Ground-state bootstrap of a loop of three Josephson junctions

Superconducting islands 1 and 2 and the ground, 0, are joined by the junctions 1–0, 1–2 (area 0.5, flux phase π) and 2–0 (area 0.5, two pairs at a time). A junction of the default area, 1, has capacitance C and Josephson energy 10, in units of e²/2C. A further capacitance 2C joins 1–2. H = 4nᵀc⁻¹n + V, where c is the capacitance matrix in units of C, nⱼ = −i ∂/∂φⱼ counts Cooper pairs, with no cut-off, and
  V = −10 cos φ₁ + 5 cos(φ₁ − φ₂) − 5 cos 2φ₂.
Bound the ground energy E₀ on both sides.

Bounds, including derived ones, are rounded outwards (lower ones down, upper ones up). Gaps and growth factors come from the printed numbers.

Here c = [3.5, −2.5; −2.5, 3], so the charging energy is (48n₁² + 80n₁n₂ + 56n₂²)/17. The ground state is invariant under (φ₁, φ₂) → (−φ₁, −φ₂). For an angle θ, write i[H, θ] = 2κm with [θ, m] = i, and V′ = i[m, V]. The stationarity of m sin tθ is the recursion 2κt⟨m cos tθ m⟩ = ⟨V′ sin tθ⟩ − ½κt³⟨cos tθ⟩. For instance, at t = 1:
  θ = φ₁: κ = 48/17, m = (6n₁ + 5n₂)/6, V′ = (60 sin φ₁ − 5 sin(φ₁ − φ₂) + 50 sin 2φ₂)/6
    ⟨m cos θ m⟩ = (1020 − 288⟨cos φ₁⟩ − 85⟨cos φ₂⟩ − 1020⟨cos 2φ₁⟩ + 85⟨cos(2φ₁ − φ₂)⟩ − 850⟨cos(φ₁ + 2φ₂)⟩ + 850⟨cos(φ₁ − 2φ₂)⟩)/1152
  θ = φ₁ − φ₂: κ = 24/17, m = (n₁ − 2n₂)/3, V′ = (10 sin φ₁ − 15 sin(φ₁ − φ₂) − 20 sin 2φ₂)/3
    ⟨m cos θ m⟩ = (−255 + 170⟨cos φ₂⟩ + 340⟨cos(φ₁ + φ₂)⟩ − 72⟨cos(φ₁ − φ₂)⟩ − 170⟨cos(2φ₁ − φ₂)⟩ + 255⟨cos(2φ₁ − 2φ₂)⟩ − 340⟨cos(φ₁ − 3φ₂)⟩)/288
  θ = 2φ₂: κ = 224/17, m = (5n₁ + 7n₂)/14, V′ = (25 sin φ₁ + 5 sin(φ₁ − φ₂) + 35 sin 2φ₂)/7
    ⟨m cos θ m⟩ = (595 − 85⟨cos(φ₁ + φ₂)⟩ − 1568⟨cos 2φ₂⟩ − 425⟨cos(φ₁ + 2φ₂)⟩ + 425⟨cos(φ₁ − 2φ₂)⟩ + 85⟨cos(φ₁ − 3φ₂)⟩ − 595⟨cos 4φ₂⟩)/6272

For a real periodic F, H is the local energy ε = (H exp F)/exp F plus a positive form in the operators ∂ⱼ − ∂ⱼF. Take
  F = 1.01 cos φ₁ − 1.35 cos(φ₁ − φ₂) + 0.25 cos 2φ₂
  ∂₁F = −1.01 sin φ₁ + 1.35 sin(φ₁ − φ₂)
  ∂₂F = −1.35 sin(φ₁ − φ₂) − 0.5 sin 2φ₂
  ε = (−133381 − 303800 cos φ₁ + 27270 cos φ₂ + 61206 cos 2φ₁ + 27000 cos(φ₁ + φ₂) + 131500 cos(φ₁ − φ₂) − 72500 cos 2φ₂ − 27270 cos(2φ₁ − φ₂) + 50500 cos(φ₁ + 2φ₂) − 50500 cos(φ₁ − 2φ₂) + 54675 cos(2φ₁ − 2φ₂) − 27000 cos(φ₁ − 3φ₂) + 17500 cos 4φ₂)/42500
A sum of squares proves ε ≥ −12.55, so E₀ ≥ −12.55.

At level L, an operator O combines products of up to L of V's exponentials, and of up to L − 1 with one nⱼ. Every state has ⟨O†O⟩ ≥ 0, and the ground state is stationary and has ⟨O†[H, O]⟩ ≥ 0 too. The least and greatest ⟨H⟩ that they allow bound E₀, by exactly checked semidefinite duals. The gap is from the lower bound to the best trial energy, relative to the zero-point energy, E₀ − min V ≈ 8.40.

L | operators | lower, from ⟨O†O⟩ alone | lower | upper | gap | seconds
1 | 9 | −12.77 | −12.44 | none | 0.10 | 0.07
2 | 39 | −11.6039 | −11.6012 | −5.25 | 2.7×10⁻⁴ | 0.8
3 | 103 | −11.59947 | −11.598919 | −10.68 | 2.0×10⁻⁶ | 17

Trial states give E₀ ≤ −10.09 (a product state) and E₀ ≤ −11.598902 (all |nⱼ| ≤ 15). With constraints left out at level 2:

restriction | lower | distance from the best trial energy grows by
no exponential multiplies an nⱼ | −11.621 | ×9.6
only multiples of one term's angle | −11.620 | ×9.2
no product of two exponentials | −11.647 | ×21
no new operator uses φ₁ | −11.698 | ×43
no new operator uses φ₁ − φ₂ | −11.654 | ×24

The constraints bound other means too. The last two columns are uncertified.

mean of | certified at level 2, with ⟨H⟩ ≤ the trial energy | an optimum of ⟨O†O⟩ ≥ 0 at level 1 | product state
cos φ₁ | [0.8437, 0.8450] | 0.84 | 0.84
cos(φ₁ − φ₂) | [−0.8670, −0.8650] | −0.86 | −0.69
cos 2φ₂ | [0.4980, 0.4996] | 0.57 | 0.49
n₁² | [1.1430, 1.1491] | 0.96 | 0.72
n₁n₂ | [−0.6580, −0.6514] | −0.54 | 0 within 10⁻⁴
n₂² | [1.0623, 1.0718] | 0.79 | 0.67

O = 0.1 sin φ₁ − sin(φ₁ − φ₂) has zero mean, ⟨O[H, O]⟩ ≤ 1.198 and ⟨O²⟩ ≥ 0.237, so E₁ − E₀ ≤ 5.055 (diagonalization gives 4.822). The harmonic approximation min V + ½Σω, with min V ≈ −20 and ω ≈ 5.54, 13.10, gives −10.68, which is provably too high.